The hyperfine ground state of a copper complex with 13 nuclei

A spin 1/2, S₁, has H = Σ A S₁·I (model values, MHz) with 1 × ⁶³Cu (I = 3/2, A = 24), 8 × ³⁵Cl (I = 3/2, A = 20), 1 × ¹⁴N (I = 1, A = 15), 2 × ³⁵Cl (I = 3/2, A = 10) and 1 × ¹⁴N (I = 1, A = 8). Bound the lowest energy E₀.

Bounds are rounded outwards (lower ones down, upper ones up), term by term in the sums for δ. Errors come from the printed bounds.

E₀ is at least the sum of the minima of H's parts, and for spins a ≤ b a dot product lies between −a(b+1) and ab. Nucleus by nucleus, E₀ ≥ −24×(1/2)×(3/2 + 1) − 8×20×(1/2)×(3/2 + 1) − 15×(1/2)×(1 + 1) − 2×10×(1/2)×(3/2 + 1) − 8×(1/2)×(1 + 1) = −278.

Call the groups' total spins S₂ to S₆. A star of bonds has no sign problem, so by Perron–Frobenius the ground state has each at its largest size, K = 3/2 for S₂, 8×3/2 = 12 for S₃, 1 for S₄, 2×3/2 = 3 for S₅ and 1 for S₆. Lieb–Mattis gives its total spin, S = |3/2 + 12 + 1 + 3 + 1 − 1/2| = 18. The collinear state gives E₀ ≤ −(1/2)×(24×3/2 + 20×12 + 15×1 + 10×3 + 8×1) = −164.5, and group by group E₀ ≥ −24×(1/2)×(3/2 + 1) − 20×(1/2)×(12 + 1) − 15×(1/2)×(1 + 1) − 10×(1/2)×(3 + 1) − 8×(1/2)×(1 + 1) = −203.

Slice the couplings into nested layers, each with one coupling to a sum of spins S(…):
  4 S₁·S₂ ≥ −4×(1/2)×(3/2 + 1) = −5
  5 S₁·S(2,3) ≥ −5×(1/2)×(27/2 + 1) = −36.25
  5 S₁·S(2,3,4) ≥ −5×(1/2)×(29/2 + 1) = −38.75
  2 S₁·S(2,3,4,5) ≥ −2×(1/2)×(35/2 + 1) = −18.5
  8 S₁·S(2…6) ≥ −8×(1/2)×(37/2 + 1) = −78
So E₀ ≥ −176.5.

For spin 1/2 and A > 0 the ground state has every group up and the central spin down, mixed with single flip-flops. Its energy is −ΣAK/2 − δ, where the secular equation reads δ = Σ A²K/(2ΣAK + 2δ − A). Here 2ΣAK = 658 and A²K = 24²×3/2 = 864, 20²×12 = 4800, 15²×1 = 225, 10²×3 = 300, 8²×1 = 64. The right side falls with δ, so upper and lower bounds alternate, starting from half the largest A:
  δ ≤ 12 gives δ ≥ 864/658 + 4800/662 + 225/667 + 300/672 + 64/674 ≥ 1.313 + 7.25 + 0.337 + 0.446 + 0.094 = 9.44
  δ ≥ 9.44 gives δ ≤ 864/652.88 + 4800/656.88 + 225/661.88 + 300/666.88 + 64/668.88 ≤ 1.324 + 7.308 + 0.34 + 0.45 + 0.096 = 9.518
So E₀ ≥ −(658/4 + 9.518) = −174.018, and E₀ ≤ −173.94.

From above, couple spins of sizes a and b to c (a ⊗ b → c), step by step. In a coupled state Sᵢ acts as gᵢS(X) (projection theorem), with g = 1 at first. Joining X to Y adds the energy G times the product S(X)·S(Y), where G = Σ A gᵢgⱼ over the bonds between them:
  Align S(2,3,4,5) to 35/2: g = 2/35 for spin 1, 3/35 for spin 3/2, 6/35 for spin 3 and 24/35 for spin 12.
  S₁ with S(2,3,4,5), 1/2 ⊗ 35/2 → 17: product (306 − 0.75 − 323.75)/2 = −9.25, G = 24×(3/35) + 20×(24/35) + 15×(2/35) + 10×(6/35) = 642/35, energy −11877/70; g scales by (0.75 − 9.25)/306 = −1/36 and 37/36.
  S(1…5) with S₆, 17 ⊗ 1 → 18: product (342 − 306 − 2)/2 = 17, G = 8×(−1/36) = −2/9, energy −34/9.
So E₀ ≤ −11877/70 − 34/9 < −173.44, with S = 18.

Diagonalizing 6 states certifies −174.0140 ≤ E₀ ≤ −174.0139 MHz. Measured from the upper end, and relative to the 9.5139 that it gains below the collinear state, the errors are 1093% for nuclei, 305% for groups, 26% for layers, 0.043% for δ's lower bound on E₀ and 6.0% for the coupled state. At total Sᶻ = 18, ⟨Sᶻ⟩ ≈ −0.472 for S₁, 1.496 for S₂, 11.978 for S₃, 0.999 for S₄, 2.999 for S₅ and 1.000 for S₆.